Ground-space overlaps and the gap of a qutrit chain with a matrix-product ground state

On an infinite chain with the states |0⟩, |1⟩, |2⟩, Ω has amplitudes ⋯A(s₁)A(s₂)⋯, where
A(0) = [[2,−1], [1,−1]]
A(1) = [[1,1], [−1,1]]
A(2) = [[2,−2], [1,1]]
In H = Σhᵢ, each h projects 2 adjacent sites on the kernel of their density matrix in Ω. Bound the bulk gap Δ.

All bounds are rounded outwards (lower ones down, upper ones up). Percentages come from the printed bounds.

The entries of A(s₁)A(s₂) give the 2-site states that occur in Ω:
(1,1): 3|00⟩ + 3|01⟩ + 3|02⟩ + 3|10⟩ + 3|12⟩ + 2|20⟩ + 4|21⟩ + 2|22⟩
(1,2): −|00⟩ + |01⟩ − 5|02⟩ − 2|10⟩ + 2|11⟩ − |12⟩ − 6|22⟩
(2,1): |00⟩ + 2|01⟩ + |02⟩ − |10⟩ − 2|11⟩ − |12⟩ + 3|20⟩ + 3|22⟩
(2,2): −3|02⟩ + 3|12⟩ − 2|20⟩ + 2|21⟩ − |22⟩
They span 4 of 9 dimensions. Products of length 2 span all 2×2 matrices and 3 sites have exactly 4 zero-energy states. So on any longer stretch those differ only by their end indices, and Ω is the infinite chain's only one.

Lower bounds. Let εₘ be the least nonzero level of m consecutive terms with open ends. Terms more than 1 apart commute, so their products are ≥ 0, and ‖h‖ ≤ 1. Squaring the block and adding its translates, as Knabe did, then gives Δ ≥ (mεₘ − 1)/(m − 1), which no length below makes positive. A semidefinite program also finds a γ for which H² − γH splits into positive m-term pieces and positive distant products, so Δ ≥ γ.
m | largest matrix | εₘ ≥ | unknowns in the program | γ | seconds
2 | 27 | 0.2033 | 15 | fails (≈ −0.24) | 0.01
3 | 81 | 0.1728 | 276 | 0.0768 | 0.08
4 | 243 | 0.1515 | 3003 | 0.0853 | 10
5 | 729 | 0.1361 | – | not run | 0.5

The transfer map E(X) = ΣA(s)XA(s)ᵀ is [[9,−5,−5,6], [3,1,−4,0], [3,−4,1,0], [3,−1,−1,3]] on X₁₁,X₁₂,X₂₁,X₂₂. From (x − 5)(x − 9)(x² + 3) = 0 its top eigenvalue is λ = 9, with left eigenvector L = [[2,−1], [−1,2]] and right R = [[12,3], [3,5]]. The next in modulus is 5, so the correlation length is 1.70.

Inner products of n-site ground states are entries of Eⁿ:
E²: [[69,−36,−36,72], [18,2,−23,18], [18,−23,2,18], [30,−15,−15,27]]
E³: [[621,−309,−309,630], [153,−14,−139,162], [153,−139,−14,162], [261,−132,−132,261]]
E⁴: [[5625,−2808,−2808,5616], [1404,−385,−1010,1404], [1404,−1010,−385,1404], [2340,−1170,−1170,2349]]
E⁵: [[50625,−25317,−25317,50598], [12663,−4769,−7894,12636], [12663,−7894,−4769,12636], [21087,−10539,−10539,21087]]
They fix δ = ‖G_XY G_YZ − G_XYZ‖, where G projects on the zero-energy states of adjacent stretches X, Y, Z. Following Fannes, Nachtergaele and Werner, cover the chain by blocks XY of m terms, s = |X| = |Z| sites apart. Each is at least εₘ(1 − G), and those projectors add up to an operator with gap at least 1 − 2δ. Averaging over the s placements gives Δ ≥ (s/m)εₘ(1 − 2δ):
2+1+2 sites: δ ≤ 0.712, no bound
2+2+2 sites: δ ≤ 0.333, Δ ≥ (2/3)·0.1728·0.334 ≥ 0.0384
3+2+3 sites: δ ≤ 0.352, Δ ≥ (3/4)·0.1515·0.296 ≥ 0.0336
3+3+3 sites: δ ≤ 0.188, Δ ≥ (3/5)·0.1361·0.624 ≥ 0.0509
Nachtergaele's martingale method instead sorts an excitation by the leftmost site Z at which it leaves the ground space. If YZ has n sites and m terms, X is infinite and δ√n < 1, then Δ ≥ εₘ(1 − δ√n)²/m:
∞+2+1 sites: δ ≤ 0.313, δ√3 ≤ 0.543, Δ ≥ 0.2033·0.457²/2 ≥ 0.0212
∞+3+1 sites: δ ≤ 0.167, δ√4 ≤ 0.334, Δ ≥ 0.1728·0.666²/3 ≥ 0.0255
∞+4+1 sites: δ ≤ 0.0897, δ√5 ≤ 0.201, Δ ≥ 0.1515·0.799²/4 ≥ 0.0241
∞+5+1 sites: δ ≤ 0.05, δ√6 ≤ 0.123, Δ ≥ 0.1361·0.877²/5 ≥ 0.0209

One site has density matrix [[64,35,50], [35,82,13], [50,13,106]]/252. A single mode Σₓe^(ikx)(Oₓ − ⟨O⟩)Ω is orthogonal to Ω, so Δ is at most its energy f/S, where f and S are the Fourier sums over all x of ⟨O₀†HOₓ⟩ and of the connected Cₓ = ⟨O₀†Oₓ⟩. Cₓ and S come from unrounded values:
O | ⟨O⟩ | C₀, C₁, C₂ | f | k | S | Δ ≤
|0⟩⟨0| | 16/63 | 752/3969, 1/1323, −92/35721 | 0.2506 − 0.04616 cos k | 0 | 0.1860 | 1.10
|0⟩⟨1| | 5/36 | 0.306, 29/1008, 0.0276 | 0.3315 − 0.05443 cos k | 0 | 0.4417 | 0.628
|0⟩⟨2| | 25/126 | 0.381, −47/2646, −0.00493 | 0.432 − 0.0315 cos k | π/2 | 0.392 | 1.11
|1⟩⟨0| | 5/36 | 0.235, 29/1008, 0.0276 | 0.264 + 0.0259 cos k | 0 | 0.370 | 0.784
|1⟩⟨1| | 41/126 | 0.220, −187/5292, 0.00631 | 0.301 − 0.0510 cos k | π | 170/567 | 1.18
|1⟩⟨2| | 13/252 | 0.418, 0.137, 0.0622 | 0.466 + 0.0615 cos k | 0 | 0.980 | 0.539
|2⟩⟨0| | 25/126 | 0.215, −47/2646, −0.00493 | 0.221 − 0.0217 cos k | 2π/3 | 0.238 | 0.975
|2⟩⟨1| | 13/252 | 0.323, 0.137, 0.0622 | 0.2104 + 0.02235 cos k | 0 | 0.8848 | 0.264
|2⟩⟨2| | 53/126 | 0.244, 13/1764, 0.00463 | 0.331 − 0.0154 cos k | 0 | 0.267 | 1.19
Optimizing a plane wave of one tensor that replaces the A's on 1, 2, 3, 4, 5 sites (8, 24, 72, 216, 648 parameters, 2 s) gives Δ ≤ 0.0930, 0.0870, 0.0866, 0.0865, 0.0865 at k = 0.

So 0.0853 ≤ Δ ≤ 0.0865, a width of 1.4% of the upper bound. Overlapping blocks reach 59% of the upper bound, and the martingale method 29%.